Quantum bond vibrations in a C₁₈H₁₂ skeleton with one four-membered ring and three six-membered rings

In a Su–Schrieffer–Heeger model without Coulomb terms, 18 π electrons in all, each of spin ½, move on 18 carbon atoms, bonded along 1–2–3–4–5–6–7–8–9–10–11–12–3, 2–5, 4–9, 6–13–14–15–16–17–18–13. The one-electron matrix h has −t on each of the 21 bonds, and each t is the coordinate of its own untruncated oscillator, with the potential (t − 1)²/κ and the quantum ω. In units of an unstrained bond's hopping, κ = 0.5 and ω = 0.05. Enclose the ground energy E, counted from the free oscillators' zero-point energy.

Bounds are rounded outwards (lower ones down, upper ones up), and both terms of a bond's energy are rounded so as to lower it. The tables' gaps come from the printed numbers.

At t = 1, det(x + h) = (x − 1)(x + 1)(x² − 3)(x⁴ − 5x² + 2)(x¹⁰ − 12x⁸ + 44x⁶ − 63x⁴ + 35x² − 6). The occupied Hückel levels are −2.600, −2.136, −1.732, −1.657, −1.219, −1.000, −0.838, −0.662, −0.557, which before rounding give −24.800. A Lewis structure that doubles 1–2, 3–12, 4–9, 5–6, 7–8, 10–11, 13–18, 14–15, 16–17, at t = 1.5, gives E ≤ −9·2.5 = −22.5.

At any geometry the electrons' energy is at least −tr|X|, with X = h − μ, and tr|X| ≤ tr(A + XA⁻¹X)/2 for every matrix A > 0. That is quadratic in the t's, so H lies above a set of softened harmonic oscillators. For μ = 0 and a diagonal A, each atom adds −A/2. A bond gains −ct², with c the mean of 1/A on its two atoms, and its ground energy is −c/(1 − κc) + (ω/2)(√(1 − κc) − 1).
A = 2, as in McClelland's bound, gives E ≥ −18·1 − 21(0.6667 + 0.0034) = −32.0721. Better, take A = 1.4 on the one atom with one bond, 1.9 on the ten atoms with two bonds and 2.3 on the seven atoms with three bonds:
one bond of type 1–3: c = 185/322, 1 − κc = 459/644, energy −0.8062 − 0.0039
seven bonds of type 2–2: c = 10/19, 1 − κc = 14/19, energy −0.7143 − 0.0036
six bonds of type 2–3: c = 210/437, 1 − κc = 332/437, energy −0.6326 − 0.0033
seven bonds of type 3–3: c = 10/23, 1 − κc = 18/23, energy −0.5556 − 0.0029
So E ≥ −(1·1.4 + 10·1.9 + 7·2.3)/2 − 1·0.8101 − 7·0.7179 − 6·0.6359 − 7·0.5585 = −31.8103.

From above, relaxing the bonds to t = 1 + κp, with p the bond order, moves the levels to −3.28, −2.78, −2.23, −2.19, −1.57, −1.34, −1.13, −0.97, −0.78, at an elastic cost of 3.881. From the unrounded levels, that determinant gives E ≤ −28.659, and mixing in states with one phonon and one electron–hole pair gives E ≤ −28.685 (30 ms). The unrounded levels' HOMO–LUMO gap goes from 1.114 to 1.566. The tables give upper minus lower bound relative to the upper bound's gain over Hückel, here 3.885. The choice A = |X|, with μ at the Fermi level, makes the inequality exact at one geometry. At the relaxed one its diagonal is 1.31, 2.00, 1.92, 1.93, 1.87, 2.00, 1.73, 1.70, 2.06, 1.70, 1.77, 1.73, 2.04, 1.73, 1.78, 1.75, 1.78, 1.73. The first two rows are worked above, and each later bound is a separate certificate with a full matrix A.
A | E ≥ | gap
a number | −32.0721 | 87%
by number of bonds | −31.8103 | 80%
|X| with every t ≈ 1.29 | −28.847 | 4.2%
|X| at the relaxed geometry | −28.758 | 1.9%
optimized (6 ms) | −28.758 | 1.9%

At the relaxed geometry the comparison potential touches the true one and is convex, so for classical nuclei that geometry is the global minimum (to 10⁻⁶ in energy). The optimized A leaves frequencies of 0.73 to 0.89 times ω. Against the determinant it loses 0.099, 0.35% of that in the potential's minimum and 99.65% in zero-point energy, while the phonon admixture gains 0.026. Uncertified:
bonds | Hückel p | relaxed t | mean t in the lower bound
1–2 | 0.87 | 1.45 | 1.45
2–3 | 0.34 | 1.15 | 1.15
2–5 | 0.35 | 1.15 | 1.15
3–4 | 0.49 | 1.24 | 1.24
3–12 | 0.69 | 1.36 | 1.36
4–5 | 0.49 | 1.25 | 1.25
4–9 | 0.54 | 1.28 | 1.28
5–6 | 0.64 | 1.34 | 1.33
6–7 | 0.56 | 1.27 | 1.27
6–13 | 0.38 | 1.17 | 1.17
7–8 | 0.73 | 1.38 | 1.38
8–9 | 0.54 | 1.26 | 1.26
9–10 | 0.55 | 1.27 | 1.27
10–11 | 0.72 | 1.37 | 1.37
11–12 | 0.61 | 1.29 | 1.29
13–14, 13–18 | 0.62 | 1.31 | 1.31
14–15, 17–18 | 0.68 | 1.34 | 1.34
15–16, 16–17 | 0.66 | 1.33 | 1.33

one change | range of relaxed t | E ≥, relaxed A | E ≥, optimized A | E ≤ | gap
ω = 0.03 | as above | −28.719 | −28.719 | −28.675 | 1.1%
ω = 0.3 | as above | −29.249 | −29.237 | −28.797 | 11%
ω = 0.5 | as above | −29.641 | −29.610 | −28.872 | 18%
ω = 1 | as above | −30.622 | −30.507 | −29.022 | 35%
κ = 0.1 | 1.03 to 1.09 | −25.591 | −25.591 | −25.574 | 2.2%
κ = 0.2 | 1.06 to 1.18 | −26.383 | −26.382 | −26.350 | 2.1%
κ = 0.3 | 1.09 to 1.27 | −27.174 | −27.174 | −27.127 | 2.0%
κ = 1.2 | 1.30 to 2.12 | −34.321 | −34.320 | −34.175 | 1.5%
κ = 1.5 | 1.35 to 2.41 | −36.716 | −36.715 | −36.544 | 1.5%